The anatomy of a DQG certificate for cyclooctatetraene (C₈H₈), (8e, 8o)

The model geometry is D2d, with these bond lengths in Å: C1–C2, C3–C4, C5–C6, C7–C8 1.33; C1–C8, C2–C3, C4–C5, C6–C7 1.47; C1–H1, C2–H2, C3–H3, C4–H4, C5–H5, C6–H6, C7–H7, C8–H8 1.08. Angles: C8–C1–C2 126°, H1–C1–C2 120°. Dihedrals: H1–C1–C2–C3 −176°, C8–C1–C2–C3 0°, C7–C8–C1–C2 about 58°, H8–C8–C1–C2 about −126°. H is the Coulomb Hamiltonian of 8 electrons in the 8 natural orbitals of a ¹A₁ CASSCF/6-31G solution, with 24 inner orbitals (7 a₁, 5 a₂, 6 b₁, 6 b₂) kept full. This finite model is defined by its integrals in double precision, and its lower bounds say nothing about the continuum.

Orbitals (C2v labels; main atomic weights):
1 (a₁): π(C–C); C 2p 98%
2 (b₁): π(C3–C4, C7–C8); C3/C4/C7/C8 2p 96%
3 (b₂): π(C1–C2, C5–C6); C1/C2/C5/C6 2p 96%
4 (a₁): mixed; C 2p 97%
5 (a₂): mixed; C 2p 99%
6 (b₁): π*(C1–C2, C5–C6); C1/C2/C5/C6 2p 95%
7 (b₂): π*(C3–C4, C7–C8); C3/C4/C7/C8 2p 95%
8 (a₂): π*(C–C); C 2p 98%

The determinant Φ with occupations |22220000⟩ lies at −307.4075 hartree. E is H's lowest singlet eigenvalue, in millihartree (mEh) from there, and −E will be called the correlation energy. Which spin and symmetry blocks of the D, Q and G conditions carry the lower bound, and which squares hold its slack?

Energy bounds are rounded outwards (lower ones down, upper ones up). The gaps and percentages that follow come from the printed numbers, except the channels' shares in Φ and Ψ, which are rounded to add up to 100%.

⟨H⟩ is linear in the one- and two-electron density matrices (the moments), so its minimum under conditions that every state obeys is a lower bound, here certified in interval arithmetic. The minimizing moments are called the optimum. With annihilators a, occupations n = a†a and their total N, ⟨B†B⟩ ≥ 0 for any linear combination B of monomials aa (D), a†a† (Q) or a†a (G). For aaa (T1) or a†aa (T2), the three-electron terms cancel in ⟨B†B + BB†⟩ ≥ 0. T2′ is ⟨B†B + CC†⟩ ≥ 0, where C is of type a†aa and B adds single annihilators to it. The moments are spin-invariant, and obey the sum rules ⟨X(N − 8)⟩ = ⟨XS_z⟩ = 0 for X = 1 or a†a. So the 8 electrons form 10 singlet and 18 triplet pairs, as do the 8 holes. The singlet operators are P(p,q) = (a_p↑a_q↓ + a_q↑a_p↓)/√2, P(p,p) = a_p↑a_p↓ and C(p,q) = (a†_p↑a_q↑ + a†_p↓a_q↓)/√2, and the triplets are represented by R(p,q) = a_p↑a_q↑ and M(p,q) = a†_p↑a_q↓. Each condition thus splits into a singlet and a triplet channel, which are matrices with a row for each operator.

Full CI (468 ¹A₁ functions) gives a state Ψ with the leading weights |22220000⟩ 0.833, |22111100⟩ 0.016, |21211010⟩ 0.016, |12211001⟩ 0.0094, |12121100⟩ 0.0091, |11221010⟩ 0.0091 and occupations 1.931, 1.909, 1.909, 1.894, 0.120, 0.085, 0.085, 0.067. Ψ proves E ≤ −121.2275 and is numerically exact, so a lower bound's gap to that is its own slack. DQG gives E ≥ −126.15 in 0.1 s, a gap of 4.9225 mEh, or 4.1% of the correlation energy.

The multipliers found write H − L = Σ w B†B, with L the bound and w ≥ 0 in mEh, up to the sum rules and the spin average. So in Φ the squares add up to −L = 126.15 mEh. These are the largest, with the leading terms of each normalized B (all such details are uncertified).
block | terms of B that annihilate Φ | its other terms | w | ⟨B†B⟩ in Φ | product
G singlet A₂ | 0.49 C(1,5) + 0.49 C(4,8) − 0.47 C(2,7) + … | 0.12 C(5,1) + 0.12 C(8,4) + 0.12 C(6,3) − 0.12 C(7,2) | 435 | 0.056 | 24.4
G triplet A₂ | 0.55 M(1,8) + 0.51 M(2,7) + 0.51 M(3,6) + … | −0.14 M(5,4) − 0.13 M(6,3) − 0.13 M(7,2) − 0.10 M(8,1) | 188 | 0.065 | 12.2
G singlet B₁ | 0.49 C(1,6) + 0.49 C(3,8) + 0.38 C(3,5) + … | 0.12 C(5,3) + 0.11 C(6,4) + 0.09 C(8,3) + 0.08 C(6,1) | 311 | 0.039 | 12.1
G singlet B₂ | 0.49 C(1,7) + 0.49 C(2,8) − 0.38 C(2,5) + … | −0.12 C(5,2) − 0.11 C(7,4) + 0.09 C(8,2) + 0.08 C(7,1) | 311 | 0.039 | 12.1
That is 48% of the sum.

In Ψ they add up to the gap, and the bound would be exact if every B annihilated Ψ. These are the largest there.
block | terms of B that annihilate Φ | its other terms | w | ⟨B†B⟩ in Ψ | product
G singlet A₂ | 0.51 C(1,8) + 0.50 C(2,7) + 0.50 C(3,6) + … | 0.07 C(8,1) + 0.07 C(6,3) + 0.07 C(7,2) + 0.07 C(5,4) | 298 | 0.0014 | 0.417
G singlet A₂ | 0.71 C(1,8) − 0.59 C(4,5) − 0.27 C(6,7) + … | 0.02 C(5,4) − 0.02 C(8,1) + 0.01 C(6,3) + 0.01 C(7,2) | 29.9 | 0.011 | 0.329
G triplet A₂ | 0.55 M(1,8) + 0.51 M(2,7) + 0.51 M(3,6) + … | −0.14 M(5,4) − 0.13 M(6,3) − 0.13 M(7,2) − 0.10 M(8,1) | 188 | 0.0016 | 0.301
G triplet A₂ | 0.50 M(4,8) − 0.49 M(2,7) + 0.49 M(3,6) + … | −0.09 M(5,1) − 0.09 M(8,4) − 0.07 M(6,3) + 0.07 M(7,2) | 207 | 0.0012 | 0.248
That is 26% of the sum.

Each channel's share of those two sums, over all its squares before rounding, and the bound without it:
channel | rows | in Φ | in Ψ | E ≥ without it | factor on the gap
D singlet | 36 | 7% | 18% | −127.17 | ×1.21
D triplet | 28 | < 1% | 6% | −126.23 | ×1.02
Q singlet | 36 | 7% | 8% | −126.56 | ×1.08
Q triplet | 28 | < 1% | 1% | −126.17 | ×1.00
G singlet | 64 | 59% | 43% | −732 | ×124
G triplet | 64 | 27% | 24% | −131.39 | ×2.06

Without the G singlet, the optimum violates G, for example on orbitals 1 [π(C–C)], 2 [π(C3–C4, C7–C8)], 4, 5 [mixed], 6 [π*(C1–C2, C5–C6)] and 7 [π*(C3–C4, C7–C8)]. Take B₁ = a†₇↑a₅↑, B₂ = a†₂↑a₁↑ and B₃ = a†₄↑a₆↑.
rounded mean of | Ψ | optimum
B₁†B₁ = n₅↑(1−n₇↑) = n₅↑ − n₅↑n₇↑ | 0.057 | 0.372
B₂†B₂ = n₁↑(1−n₂↑) = n₁↑ − n₁↑n₂↑ | 0.044 | 0.354
B₃†B₃ = (1−n₄↑)n₆↑ = n₆↑ − n₄↑n₆↑ | 0.016 | 0.191
B₁†B₂ = a†₅↑a₇↑a†₂↑a₁↑ = a†₂↑a†₅↑a₇↑a₁↑ | 0.011 | 0.294
B₁†B₃ = a†₅↑a₇↑a†₄↑a₆↑ = a†₄↑a†₅↑a₇↑a₆↑ | −0.001 | −0.292
B₂†B₃ = a†₁↑a₂↑a†₄↑a₆↑ = a†₁↑a†₄↑a₆↑a₂↑ | 0.000 | 0.187
For B = B₁ − B₂ + B₃, the last column gives ⟨B†B⟩ = 0.372 + 0.354 + 0.191 − 2×0.294 − 2×0.292 − 2×0.187 = −0.629, against 0.093 in Ψ.

Without the G triplet, the optimum violates G, for example on orbitals 1 [π(C–C)], 2 [π(C3–C4, C7–C8)], 4, 5 [mixed] and 7 [π*(C3–C4, C7–C8)]. Take B₁ = a†₂↑a₄↓, B₂ = a†₅↑a₇↓ and B₃ = a†₁↑a₂↓.
rounded mean of | Ψ | optimum
B₁†B₁ = (1−n₂↑)n₄↓ = n₄↓ − n₂↑n₄↓ | 0.0307 | 0.0152
B₂†B₂ = (1−n₅↑)n₇↓ = n₇↓ − n₅↑n₇↓ | 0.0268 | 0.0147
B₃†B₃ = (1−n₁↑)n₂↓ = n₂↓ − n₁↑n₂↓ | 0.0246 | 0.0086
B₁†B₂ = a†₄↓a₂↑a†₅↑a₇↓ = a†₄↓a†₅↑a₇↓a₂↑ | −0.0019 | −0.0070
B₁†B₃ = a†₄↓a₂↑a†₁↑a₂↓ = −a†₁↑a†₄↓a₂↓a₂↑ | 0.0095 | 0.0108
B₂†B₃ = a†₇↓a₅↑a†₁↑a₂↓ = a†₁↑a†₇↓a₅↑a₂↓ | 0.0025 | 0.0099
For B = B₁ + B₂ − B₃, the last column gives ⟨B†B⟩ = 0.0152 + 0.0147 + 0.0086 − 2×0.0070 − 2×0.0108 − 2×0.0099 = −0.0169, against 0.0543 in Ψ.

Without the D singlet, the optimum violates D, for example on orbitals 2 [π(C3–C4, C7–C8)], 3 [π(C1–C2, C5–C6)] and 5 [mixed]. Take B₁ = a₂↓a₂↑, B₂ = a₃↓a₃↑ and B₃ = a₅↓a₅↑.
rounded mean of | Ψ | optimum
B₁†B₁ = n₂↑n₂↓ | 0.932 | 0.933
B₂†B₂ = n₃↑n₃↓ | 0.932 | 0.933
B₃†B₃ = n₅↑n₅↓ | 0.022 | 0.013
B₁†B₂ = a†₂↑a†₂↓a₃↓a₃↑ | 0.002 | 0.021
B₁†B₃ = a†₂↑a†₂↓a₅↓a₅↑ | −0.073 | −0.102
B₂†B₃ = a†₃↑a†₃↓a₅↓a₅↑ | −0.073 | −0.102
For B = B₁ + B₂ + 7B₃, the last column gives ⟨B†B⟩ = 0.933 + 0.933 + 49×0.013 + 2×0.021 − 14×0.102 − 14×0.102 = −0.311, against 0.902 in Ψ.

Without the Q singlet, the optimum violates Q, for example on orbitals 2 [π(C3–C4, C7–C8)], 3 [π(C1–C2, C5–C6)] and 5 [mixed]. Take B₁ = a†₅↑a†₅↓, B₂ = a†₂↑a†₂↓ and B₃ = a†₃↑a†₃↓.
rounded mean of | Ψ | optimum
B₁†B₁ = (1−n₅↑)(1−n₅↓) = 1 − n₅↑ − n₅↓ + n₅↑n₅↓ | 0.902 | 0.890
B₂†B₂ = (1−n₂↑)(1−n₂↓) = 1 − n₂↑ − n₂↓ + n₂↑n₂↓ | 0.024 | 0.017
B₃†B₃ = (1−n₃↑)(1−n₃↓) = 1 − n₃↑ − n₃↓ + n₃↑n₃↓ | 0.024 | 0.017
B₁†B₂ = a₅↓a₅↑a†₂↑a†₂↓ = a†₂↑a†₂↓a₅↓a₅↑ | −0.073 | −0.079
B₁†B₃ = a₅↓a₅↑a†₃↑a†₃↓ = a†₃↑a†₃↓a₅↓a₅↑ | −0.073 | −0.079
B₂†B₃ = a₂↓a₂↑a†₃↑a†₃↓ = a†₃↑a†₃↓a₂↓a₂↑ | 0.002 | −0.016
For B = B₁ + 4B₂ + 4B₃, the last column gives ⟨B†B⟩ = 0.890 + 16×0.017 + 16×0.017 − 8×0.079 − 8×0.079 − 32×0.016 = −0.342, against 0.566 in Ψ.

Dropping a single symmetry block of G gives these lower bounds, and factors on the gap.
symmetry | rows | singlet | triplet
A₁ | 16 | −131.31 (×2.05) | −126.39 (×1.05)
A₂ | 16 | −226.2 (×21.3) | −129.46 (×1.67)
B₁ | 16 | −465 (×69.8) | −127.40 (×1.25)
B₂ | 16 | −465 (×69.8) | −127.40 (×1.25)

Adding three-index channels to DQG, one at a time:
added | rows | E ≥ | gap closed | seconds
T1 doublet | 168 | −122.837 | 67% | 0.2
T1 quartet | 56 | −125.71 | 8.9% | 0.1
T2′ doublet | 520 | −121.3707 | 97% | 0.9
T2′ quartet | 224 | −122.716 | 70% | 0.2
all four | 968 | −121.3702 | 97% | 1.5